H at 2 bohr from a dielectric, m = 1: a lower bound from the local energy, built term by term

An electron is kept in z > 0 by a hard wall, and is at distance b from a nucleus B of charge 1, fixed on the z axis at z = 2. Its distance from B's mirror image A is a. The medium behind the wall gives each charge an image of −0.5 times that charge. E is the lowest level with angular momentum 1 about the z axis. In atomic units, without the constant Coulomb energy between A and B,
  H = −∇²/2 + V, with V = 1/(2a) − 1/b − 1/(8z).
A large variational calculation gives E ≈ −0.0579804 (computed), and the continuum for this symmetry starts at −0.0078125. The task is to prove a lower bound without a basis set.

Use the prolate spheroidal coordinates λ = (a + b)/4 and μ = (a − b)/4, and let p = λ² − μ², so that λ ≥ 1, 0 ≤ μ ≤ 1 and V = −1/(16λμ) − λ/(4p) − 3μ/(4p). The lowest state is unique and has no nodes beyond those that its symmetry forces, so it is χ times a function of λ and μ, where χ = x + iy. As ∇²χ = 0, ∇²(χf) = χΔf, where Δf = ∇²f + 2∇χ·∇f/χ. Then
  |∇λ|² = (λ² − 1)/(4p), |∇μ|² = (1 − μ²)/(4p), ∇λ·∇μ = 0, Δλ = λ/p, Δμ = −μ/p.

The local energy of φ = χ exp(−S) is
  W = Hφ/φ = V + ΔS/2 − |∇S|²/2.
For any state ψ of this form, integration by parts gives ⟨ψ|H − W|ψ⟩ = ∫|∇ψ − ψ∇φ/φ|²/2 ≥ 0, so E ≥ inf W (Barta's inequality). Here S must be finite inside the region. It may have cusps, but no kink across a surface, which would add a delta function to W. W is concave in the coefficients of S, so optimizing them is a convex problem with one constraint for each configuration, and only a few constraints are active. Adding a multiple of f to S changes W at the rate Δf/2 − ∇S·∇f. It can raise the best bound by at most its coefficient times the sum of these rates, weighted by the active constraints' Lagrange multipliers. Limits are for ε → 0⁺. Where W diverges, the constraint is that its leading coefficient is not negative, and the rates are those of that coefficient. The rates use the printed coefficients. Multipliers and optimized values are only computed. The multipliers add up to 1, apart from those where W diverges, and negligible ones are left out. “Proved” means that W ≥ the bound, with its denominators cleared, was verified rigorously for all configurations by Bernstein subdivision. Proved bounds are rounded down, and the gaps and their percentages come from the bounds and E as printed.

Start with S = αλ + βμ + γ ln(λμ), for which
  W = −γ(λ² − 1)/(8λ²p) − γ(1 − μ²)/(8μ²p) − 1/(16λμ) + (2α − 1)λ/(4p) − (2β + 3)μ/(4p) − (γ/λ + α)²(λ² − 1)/(8p) − (1 − μ²)(γ/μ + β)²/(8p).
With γ = −0.3, β = −1.03 and α = 0.97, E ≥ −0.155 is proved, which leaves a gap of 0.097 to the computed E.
At the optimum, the active constraints are:
  (1) λ = 1/ε + 1, μ = 0.79ε (far away): W → −α²/8 − 1250γ²/6241 − 1250γ/6241 − 25/316, multiplier 0.76
  (2) λ = 1, μ = 0.44 (between A and B, 1.1 from B): multiplier 0.24
  (3) λ = 1 + ε, μ = 1 (at B): εW → α/4 − β/4 − 1/2, multiplier 0.13
Constraint (2) lies on λ = 1, where
  W = −γ/(8μ²) − 1/(16μ) + (2α − 1)/(4(1 − μ²)) − (2β + 3)μ/(4(1 − μ²)) − (γ/μ + β)²/8.

Each new term comes from a scan of simple ones, with constants sized from the variational wave function. Every candidate in turn is added, with all the coefficients roughly optimized, and one is picked by how much of the gap it closes, with a penalty for a long Δf. The other candidates shown are sampled afterwards, favouring those that gain, but leaving out any that beat it or nearly tie. Pairs of the candidates shown are tried too, though some may be skipped. A pair is kept only if it looks clearly better than those tried that include the term picked and have no tiny coefficient. The search also tries dropping a term that it added earlier, or changing any constant in it. These tries are reported only when they are adopted.

Round 1. About 55 candidates are tried for a term δf, including these:
  f = ln(3 + λ − μ), Δf = (4(λ + μ)/(3 + λ − μ) + (μ² − λ²)/(3 + λ − μ)²)/(4p).
  f = 1/λ, Δf = −(1/λ³ + 1/λ)/(2p).
  f = 1/(3 + λ − μ), Δf = (2(λ² − μ²)/(3 + λ − μ)³ − 4(λ + μ)/(3 + λ − μ)²)/(4p).
  f = 1/λ², Δf = −(3/λ⁴ + 1/λ²)/(2p).
With all the coefficients optimized again:
  f | rates at (1), (2), (3) | weighted sum | best δ | bound
  ln(3 + λ − μ) | 0, 0.12, 0.17 | 0.051 | 2.9 | −0.077
  1/λ | 0, −0.62, −0.25 | −0.18 | −1.5 | −0.088
  1/(3 + λ − μ) | 0, −0.031, −0.056 | −0.015 | −9.1 | −0.079
  1/λ² | 0, −1.2, −0.5 | −0.35 | −0.96 | −0.098
Keep ln(3 + λ − μ), so that S = αλ + βμ + γ ln(λμ) + δ ln(3 + λ − μ).
With δ = 3, γ = −0.6, β = 0.09 and α = 0.42, E ≥ −0.0773 is proved, which leaves a gap of 0.019.
At the optimum, the active constraints are:
  (1) λ = 3.38, μ = 1 (on the axis, 4.8 from B): multiplier 0.63
  (2) λ = 5.41, μ = 0.17 (10 from B): multiplier 0.3
  (3) λ = 1, μ = 0.41 (between A and B, 1.2 from B): multiplier 0.07
Constraint (1) lies on μ = 1, where
  W = −γ/(8λ²) − 1/(16λ) + δ/(2(2 + λ)(λ² − 1)) + δλ/(2(2 + λ)(λ² − 1)) − δ/(8(2 + λ)²) − (2β + 3)/(4(λ² − 1)) + (2α − 1)λ/(4(λ² − 1)) − (γ/λ + α + δ/(2 + λ))²/8.

Round 2. About 55 candidates are tried for a term ηf, including these:
  f = λμ³, Δf = λ(3μ − 7μ³)/(2p).
  f = ln(1.5 − μ), Δf = (4μ/(1.5 − μ) − (1 − μ²)/(1.5 − μ)²)/(4p).
  f = ln(5 + λ² − μ²), Δf = (4(λ² − μ² − λ⁴ + μ⁴)/(5 + λ² − μ²)² − 2(2 − 5λ² − 5μ²)/(5 + λ² − μ²))/(4p).
  f = μ⁶, Δf = 3(5μ⁴ − 9μ⁶)/(2p).
With all the coefficients optimized again:
  f | rates at (1), (2), (3) | weighted sum | best η | bound
  λμ³ | −0.52, 0.036, 0.50 | −0.28 | −0.050 | −0.0701
  ln(1.5 − μ) | 0.096, −0.024, −0.39 | 0.026 | 0.26 | −0.0734
  ln(5 + λ² − μ²) | −0.018, −0.028, 0.12 | −0.011 | −0.68 | −0.0731
  μ⁶ | −0.29, 0.00013, 0.13 | −0.17 | −0.061 | −0.0729
Keep λμ³, so that S = αλ + βμ + γ ln(λμ) + δ ln(3 + λ − μ) + ηλμ³.
With η = −0.05, δ = 4, γ = −0.8, β = 0.67 and α = 0.27, E ≥ −0.0705 is proved, which leaves a gap of 0.013.
At the optimum, the active constraints are:
  (1) λ = 3.3, μ = 0.74 (5.1 from B): multiplier 0.73
  (2) λ = 6.64, μ = 0.12 (13 from B): multiplier 0.23
  (3) λ = 1, μ = 0.5 (between A and B, 1.0 from B): multiplier 0.04

Round 3. About 55 candidates are tried for a term ζf, including these:
  f = μ²/(0.5 + μ²), Δf = (1 − 11μ² − 2μ⁴)/((1 + 2μ²)³(λ² − μ²)).
  f = μ⁵, Δf = 5(μ³ − 2μ⁵)/p.
  f = ln(20 + λ²μ²), Δf = −(λ²μ² − 20)/(2(20 + λ²μ²)²).
  f = 1/λ².
One more from the sample is left out, because its weighted sum of rates is unreliable.
With all the coefficients optimized again:
  f | rates at (1), (2), (3) | weighted sum | best ζ | bound
  μ²/(0.5 + μ²) | −0.019, 0.025, 0.099 | −0.0042 | −0.30 | −0.0690
  μ⁵ | 0.014, 0.00013, 0.37 | 0.025 | 0.058 | −0.0690
  ln(20 + λ²μ²) | −0.0095, 0.029, 0.038 | 0.0013 | no gain (meaning under about 1% of what is left to gain)
  1/λ² | 0.0068, 0.00081, −1.3 | −0.047 | −0.060 | −0.0686
Keep 1/λ², so that S = αλ + βμ + γ ln(λμ) + δ ln(3 + λ − μ) + ηλμ³ + ζ/λ².
With ζ = −0.06, η = −0.04, δ = 3, γ = −0.72, β = 0.37 and α = 0.36, E ≥ −0.0691 is proved, which leaves a gap of 0.011.
At the optimum, the active constraints are:
  (1) λ = 2.78, μ = 0.75 (4.1 from B): multiplier 0.546
  (2) λ = 5.97, μ = 0.14 (12 from B): multiplier 0.45
  (3) λ = 1, μ = 0.5 (between A and B, 1.0 from B): multiplier 0.004

Round 4. About 50 candidates are tried for a term κf, including these:
  f = ln(λ² + μ²), Δf = (2 + 3λ² + 3μ²)/(2(λ² + μ²)²).
  f = ln(1 + λ − μ), Δf = (4(λ + μ)/(1 + λ − μ) + (μ² − λ²)/(1 + λ − μ)²)/(4p).
  f = λμ, Δf = 0.
  f = μ/(10 + λ), Δf = (−4μ/(10 + λ) − 4λμ/(10 + λ)² + 2μ(λ² − 1)/(10 + λ)³)/(4p).
One more from the sample is left out, because its weighted sum of rates is unreliable.
With all the coefficients optimized again:
  f | rates at (1), (2), (3) | weighted sum | best κ | bound
  ln(λ² + μ²) | −0.0065, −0.025, 1.3 | −0.0096 | −0.18 | −0.0679
  ln(1 + λ − μ) | 0.0076, −0.016, 0.28 | −0.0019 | −0.40 | −0.0683
  λμ | −0.062, 0.19, 0.49 | 0.054 | 0.14 | −0.0619
  μ/(10 + λ) | −0.0025, 0.0021, 0.011 | −0.00038 | −13 | −0.0655
Keep λμ, so that S = αλ + βμ + γ ln(λμ) + δ ln(3 + λ − μ) + ηλμ³ + ζ/λ² + κλμ.
With κ = 0.14, ζ = −0.4, η = −0.06, δ = 1.7, γ = −0.877, β = −0.06 and α = 0.53, E ≥ −0.0621 is proved, which leaves a gap of 0.0041.
At the optimum, the active constraints are:
  (1) λ = 4.08, μ = 0.73 (6.7 from B): multiplier 0.68
  (2) λ = 1.9, μ = 0.7 (2.4 from B): multiplier 0.16
  (3) λ = 9, μ = 0.09 (18 from B): multiplier 0.12
  (4) λ = 1.53, μ = 0.25 (2.6 from B): multiplier 0.04

Round 5. About 50 candidates are tried for a term νf, including these:
  f = λμ², Δf = (λ − 3λμ²)/(2p).
  f = ln(50 + λ² − μ²), Δf = (4(λ² − μ² − λ⁴ + μ⁴)/(50 + λ² − μ²)² − 2(2 − 5λ² − 5μ²)/(50 + λ² − μ²))/(4p).
  f = λ², Δf = (5λ² − 1)/(2p). It makes ε²W → −ν²/2 at λ = 1/ε + 1, μ = 1, so ν = 0.
  f = ln(1.5 − μ).
  f = μ⁵.
  f = 1/(1.5 − μ), Δf = (2(1 − μ²)/(1.5 − μ)³ − 4μ/(1.5 − μ)²)/(4p).
With all the coefficients optimized again:
  f | rates at (1), (2), (3), (4) | weighted sum | best ν | bound
  λμ² | −0.067, 0.036, 0.069, 0.43 | −0.014 | −0.16 | −0.0600
  ln(50 + λ² − μ²) | −0.0026, 0.016, −0.013, 0.012 | −0.00029 | −0.19 | −0.0618
  ln(1.5 − μ) | 0.0106, 0.0256, −0.0193, −0.299 | −0.0030 | −0.16 | −0.0616
  μ⁵ | 0.0099, 0.085, 0.000031, 0.023 | 0.021 | 0.032 | −0.0613
  1/(1.5 − μ) | −0.0058, 0.0079, 0.014, 0.27 | 0.0098 | 0.049 | −0.0615
Keep λμ², so that S = αλ + βμ + γ ln(λμ) + δ ln(3 + λ − μ) + ηλμ³ + ζ/λ² + κλμ + νλμ².
With ν = −0.16, κ = 0.2, ζ = −0.33, η = 0.03, δ = 1.94, γ = −0.93, β = 0.143 and α = 0.502, E ≥ −0.06002 is proved, which leaves a gap of 0.0020.
At the optimum, the active constraints are:
  (1) λ = 4.43, μ = 0.58 (7.7 from B): multiplier 0.71
  (2) λ = 2.04, μ = 0.87 (2.3 from B): multiplier 0.17
  (3) λ = 5.6, μ = 0.2 (11 from B): multiplier 0.08
  (4) λ = 1.48, μ = 0.23 (2.5 from B): multiplier 0.04

Round 6. About 45 candidates are tried for a term τf, including these:
  f = ln(1 + μ²), Δf = (2(1 − 5μ²)/(1 + μ²) + 4(μ⁴ − μ²)/(1 + μ²)²)/(4p).
  f = ln(2 − μ), Δf = (4μ/(2 − μ) − (1 − μ²)/(2 − μ)²)/(4p).
  f = ln(λ² + μ²).
  f = 1/λ.
  f = λμ/(10 + λμ), Δf = −5/(10 + λμ)³.
With all the coefficients optimized again:
  f | rates at (1), (2), (3), (4) | weighted sum | best τ | bound
  ln(1 + μ²) | 0.0017, −0.10, 0.017, 0.27 | −0.0036 | −0.19 | −0.05944
  ln(2 − μ) | −0.00091, 0.084, −0.016, −0.25 | 0.0024 | 0.37 | −0.05955
  ln(λ² + μ²) | −0.030, 0.055, −0.027, 0.42 | 0.0027 | 0.035 | −0.05994
  1/λ | 0.0049, −0.0077, 0.0032, −0.079 | −0.00073 | −0.91 | −0.05947
  λμ/(10 + λμ) | −0.0033, −0.0075, 0.0095, 0.060 | −0.00046 | −2.3 | −0.05912
Some of their pairs, including the one that looked best, as τf + ξg:
  f | g | best τ, ξ | bound
  ln(2 − μ) | 1/λ | 0.47, −0.85 | −0.05888
  ln(1 + μ²) | 1/λ | −0.26, −0.95 | −0.05870
  ln(1 + μ²) | λμ/(10 + λμ) | −0.075, −1.9 | −0.05906
  ln(λ² + μ²) | 1/λ | 0.018, −0.86 | −0.05945
Keep ln(1 + μ²) and 1/λ, so that S = αλ + βμ + γ ln(λμ) + δ ln(3 + λ − μ) + ηλμ³ + ζ/λ² + κλμ + νλμ² + τ ln(1 + μ²) + ξ/λ.
With ξ = −0.95, τ = −0.26, ν = −0.13, κ = 0.212, ζ = 0.177, η = 0.0173, δ = 1.1, γ = −0.9799, β = 0.1624 and α = 0.577, E ≥ −0.05874 is proved, which leaves a gap of 0.00076.

In all, S = 0.577λ + 0.1624μ − 0.9799 ln(λμ) + 1.1 ln(3 + λ − μ) + 0.0173λμ³ + 0.177/λ² + 0.212λμ − 0.13λμ² − 0.26 ln(1 + μ²) − 0.95/λ
gives E ≥ −0.05874. The gap is 0.78% of the first one, and 1.5% of the binding energy. Optimized, all the terms give −0.05870, and leaving out one that was added earlier would give:
  without ln(3 + λ − μ): −0.0654
  without λμ³: −0.05908
  without 1/λ²: −0.05889
  without λμ: −0.0658
  without λμ²: −0.0609
  without ln(1 + μ²): −0.05947